The π population of S1 in 3-cyanothiophene from density matrices under an energy cap

3-Cyanothiophene, C₅H₃NS, is the planar ring S–CH–C(CN)–CH–CH, numbered 1 to 5 in that order, with C6–N7 on C3. The ring atoms lie on a circle in the yz plane, with z pointing from its centre to S1 and numbers increasing from +z towards +y, and outside bonds are radial. It has S1–C2 = 1.71, C2–C3 = 1.39, C3–C4 = 1.43, C4–C5 = 1.38, C5–S1 = 1.72, C3–C6 = 1.43, C6–N7 = 1.16 and C–H = 1.09 Å. Ĥ is the Coulomb Hamiltonian of 8 π electrons (48 more are frozen) in 7 orbitals: π₁² π₂² π₃² π₄² of Hartree–Fock (RHF) in cc-pVDZ, and the 3 virtual π combinations closest to the STO-3G space. Its rounded integrals define a finite-basis problem, not the continuum one. Energies are in mEh, with totals counted from E(RHF) = −643.049 Eh. The Fock levels are π₁ −568 (23% on C3), π₂ −488, π₃ −366 (42% on S1), π₄ −354 (30% on C2), π₅ 167 (40% on C2), π₆ 255 (37% on C4) and π₇ 423 (34% on C6). Percentages are uncertified weights of orbitals on atoms and, below, of vectors in excitations i → a of the RHF determinant (only the largest are listed).

ψ is the lowest of 490 ¹A′ states (in Cs), and A is the π population of S1, the number of electrons in its atomic orbital. Operators are projected on these states. Atomic orbitals are the valence STO-3G functions, projected on the active orbitals and Löwdin-orthogonalized. Enclose ⟨A⟩ in ψ by semidefinite programs over the 665 elements of the one- and two-electron density matrices, given the electron number N, the spin S and an upper bound U on the energy. Bounds are rounded outwards. Widths are taken from the printed bounds; other table entries, intermediate steps and diagnostics use unrounded values.

The one-electron matrix of A has the rounded eigenvalues 0 (×6), 1. Filling the unrounded ones from either end with 4 pairs gives A₋ = 0 ≤ A ≤ A₊ = 2. Shell by shell, RHF gives 2×0.2038 (π₁) + 2×0.1717 (π₂) + 2×0.4161 (π₃) + 2×0.0456 (π₄) ≈ 1.674. Every state has ⟨O†O⟩ ≥ 0 for O ~ aa (D), a†a† (Q) and a†a (G), and ⟨O†O + OO†⟩ ≥ 0 for aaa (T1). For O ~ a†a that keep its spin and spatial symmetry, the eigenstate ψ also obeys 21 Brillouin equations ⟨[Ĥ, O]⟩ = 0 (B) and, being the lowest, stability, ⟨[O†, [Ĥ, O]]⟩ ≥ 0 (St). So ⟨A⟩ lies between the extremes of A over all density matrices that pass these tests and have ⟨Ĥ⟩ ≤ U; no gap is needed. With U = −72.29, from full CI, verified dual solutions give these intervals, whose widths are in units of 0.0177, the distance from RHF's 1.6745 to the uncertified true 1.6922:
conditions | largest block | seconds | energy ≥ | ⟨A⟩ | width
D and occupations ≤ 2 | 28 | 0.42 | −1903 | [A₋, A₊] | 110
DQ | 28 | 0.76 | −154 | [1.10, 1.99] | 50
DQG | 49 | 2.1 | −78.2 | [1.55, 1.81] | 15
DQG + B | 49 | 2.1 | −78.2 | [1.62, 1.73] | 6.2
DQG + T1 | 112 | 7.1 | −73.5 | [1.63, 1.75] | 6.8
DQG + T1 + B | 112 | 6.9 | −73.5 | [1.666, 1.710] | 2.5

B removes 58% of the DQG width. It cannot raise the energy bound, since the relaxed set is closed under orbital rotations. T1 takes the distance from that bound to U from 5.91 to 1.21, for which a square-root law predicts a width of 0.26×√(1.21/5.91) ≈ 0.12; it is 0.12. Keeping occupations between 0 and 2, DQG + B gives [1.60, 1.74] without D, [1.55, 1.74] without Q and [1.24, 1.86] without G.

On states of this N and S, with the squares O†O sorted by O's spin, the DQG certificates read, with rounded multipliers, A − 1.55 ⪰ 0.0118(U − Ĥ) + squares, whose mean in ψ includes 32% from singlet G, 32% from singlet Q and 17% from triplet G; and 1.81 − A ⪰ 0.00903(U − Ĥ) + squares, whose mean in ψ includes 32% from singlet G, 29% from singlet Q and 18% from triplet G. DQG's extreme one-electron density matrices (uncertified) differ most in:
element | of A | at the minimum | in ψ | at the maximum
π₃–π₅ | 0.247 | −0.110 | 0.021 | 0.140
π₂–π₅ | 0.159 | −0.070 | −0.001 | 0.051
π₁–π₅ | 0.173 | −0.054 | −0.006 | 0.058
π₄–π₅ | 0.082 | −0.027 | 0.019 | 0.055
The minimum has |⟨[Ĥ, O]⟩| = 89 for the rotation of π₃ into π₅, and a violated doublet T1 condition, led by a(π₂) a(π₂) a(π₇). The maximum has |⟨[Ĥ, O]⟩| = 85 for the rotation of π₃ into π₅, and a violated doublet T1 condition, led by a(π₄) a(π₄) a(π₆).

Looser caps give these intervals, beside the extremes over genuine states under the same cap:
cap U | all ¹A′ states (uncertified) | DQG | DQG + B | DQG + B + St
none | – | [A₋, A₊] | [A₋, A₊] | [0.58, 1.96]
0 (RHF) | [1.19, 1.99] | [1.15, 1.99] | [1.38, 1.83] | [1.38, 1.83]
−68.3 (CISD) | [1.58, 1.79] | [1.50, 1.84] | [1.60, 1.75] | [1.60, 1.75]
−72.29 (full CI) | [1.6880, 1.6965] | [1.55, 1.81] | [1.62, 1.73] | [1.62, 1.73]

Under the RHF and CISD caps, DQG + B gives a narrower interval than perfect knowledge of which density matrices belong to states would. With no cap, B and St leave 69% of DQG's interval, and B alone 100%.